Temple's bound for an excited level of H₁₀⁹⁺ as a pentagonal prism

Nuclei 1–5 (charge 1) are at height z = 1, 2.125 from the z axis, at azimuths 0°, 72°, …, 288°; nuclei 6–10 (charge 1) are at height z = −1, 2.125 from the z axis, at azimuths 0°, 72°, …, 288°. They are held fixed. An electron in ℝ³, at distances r₁, …, r₁₀ from them, has H = −½Δ − 1/r₁ − … − 1/r₁₀ in atomic units. We enclose the lowest level E that transforms like z under D₅h, about the centroid, from a trial function's mean ⟨H⟩ and variance σ².

Bounds are rounded outwards (lower ones down, upper ones up), and gaps come from the printed numbers. Each basis's ⟨H⟩ and Eckart's numerator are rounded up, and ρ and Eckart's denominator down.

The point group D₅h makes all 10 sites equivalent. The distances, which the sums use unrounded, are
site | to 1–10 | others' charge/distance, summed
1 | 2, 2.50 (×2), 3.20 (×2), 4.04 (×2), 4.51 (×2) | 2.86

All trial functions below have E's symmetry. If ρ is at most the next level of that symmetry, then ⟨(H−E)(H−ρ)⟩ ≥ 0, so E ≥ ⟨H⟩ − σ²/(ρ − ⟨H⟩) once ⟨H⟩ < ρ. Birman–Schwinger with N Sturmian shells on each of the 10 sites and a bounded tail certifies these floors under the first three such levels:
N | lowest | second | third | time
2 | −8.00 | −6.16 | −6.12 | 10 ms
4 | −4.07 | −3.11 | −2.75 | 10 ms
6 | −3.40 | −2.50 | −2.18 | 20 ms
8 | −3.34 | −2.37 | −2.13 | 30 ms
12 | −3.32 | −2.34 | −2.12 | 0.2 s
19 | −3.310 | −2.329 | −2.112 | 4.4 s
So take ρ = −2.33.

As a first trial function u, add up
2e^(−0.15rᵢ²) + 10e^(−0.8rᵢ²) + 3e^(−5rᵢ²) for i = 1–5, and its negative for i = 6–10.
With T = −½Δ and V = T − H, normalized u has ⟨T⟩ = 0.838, ⟨V⟩ = 3.983, ‖Tu‖² = 1.766, 2⟨Tu,Vu⟩ = 8.776 and ⟨V²⟩ = 17.401. So ⟨H⟩ is in [−3.145, −3.144] and σ² = ‖Hu‖² − ⟨H⟩² ≈ 1.766 − 8.776 + 17.401 − 9.891, from unrounded integrals, is at most 0.501, which gives E ≥ −3.145 − 0.501/0.814 ≥ −3.77.

Now give each site Gaussians with exponents 0.015×2.5ʲ, j = 0–32 for s, 0–16 for p, 0–7 for d and 2–5 for f, and keep their combinations of that symmetry; the interval integrals take 18 s. Temple uses the Ritz vector, and Lehmann's bound is Temple's maximized over the basis, which grows in j or in angular momentum, whichever gives the smaller σ². The split is the percentage of σ² within 0.1 of a site, from 0.1 to 1, and beyond 1 (uncertified).
basis | size | ⟨H⟩ | σ² ≤ | split | Temple | Lehmann | its gap/(−E)
s, j≤4 | 5 | −3.152 | 0.539 | 32/45/23 | −3.81 | −3.67 | 16%
s, j≤7 | 8 | −3.189 | 0.354 | 57/16/27 | −3.61 | −3.54 | 11%
s, j≤11 | 12 | −3.191 | 0.171 | 26/18/56 | −3.39 | −3.38 | 5.7%
sp, j≤11 | 36 | −3.3001 | 0.0548 | 63/5/32 | −3.357 | −3.349 | 1.5%
sp, j≤16 | 51 | −3.3001 | 0.0242 | 17/11/72 | −3.326 | −3.316 | 0.48%
spd, j≤16 | 75 | −3.30785 | 0.00499 | 72/10/18 | −3.3130 | −3.3120 | 0.13%
spd, j≤21 | 80 | −3.30785 | 0.00187 | 26/27/47 | −3.3098 | −3.3090 | 0.035%
spdf, j≤21 | 96 | −3.308010 | 0.000503 | 72/10/18 | −3.30853 | −3.30845 | 0.013%
spdf, j≤26 | 101 | −3.308010 | 0.000192 | 26/26/48 | −3.30821 | −3.30813 | 0.0036%
spdf, j≤32 | 107 | −3.3080103 | 0.000158 | 11/31/58 | −3.308172 | −3.308091 | 0.0024%
In the last row Temple's bound is 0.000158/0.978 ≈ 0.00016 under ⟨H⟩, and beats the Sturmian floor −3.310.

Raising the top exponent from 34925 to 3.4×10⁶ divides σ² by 2.7 and lifts Temple's bound by 0.0032, while the unrounded ⟨H⟩ moves by 4×10⁻⁹. In the row sp, j≤16, Lehmann's vector cuts Temple's error, measured from −3.3080103, 2.3-fold although only 96% of it is the wanted state; 4% is the last row's second Ritz state, at −2.33.

Leaving out some of the 107 functions moves the two unrounded bounds as follows:
left out | ⟨H⟩ rises by | Lehmann falls by
j>11 | 3.5×10⁻⁶ | 0.0047
exponents up to 0.0375 | 1.7×10⁻⁶ | 1.0×10⁻⁵
p | 0.0019 | 0.0050
d | 0.0015 | 0.00073
f | 0.00016 | 0.00038

The second level's floor from N = 2, −6.16, is under E itself and can't serve as ρ. With ρ = −3.11 from N = 4, Temple's last gap would be 0.00080 in place of 0.00016. Lehmann's method with two levels under ρ = −2.12 gives E ≥ −3.308083. Its floor for the second level of this symmetry, with the second Ritz value, puts that level in [−2.3286, −2.3268], which is [0.9794, 0.9813] above E. By Eckart's inequality, at most (⟨H⟩ − E)/(ρ − E) ≤ 7.3×10⁻⁵/0.978 ≤ 7.5×10⁻⁵ of the last Ritz vector's squared norm lies outside the true state. Altogether −3.308083 ≤ E ≤ −3.3080103.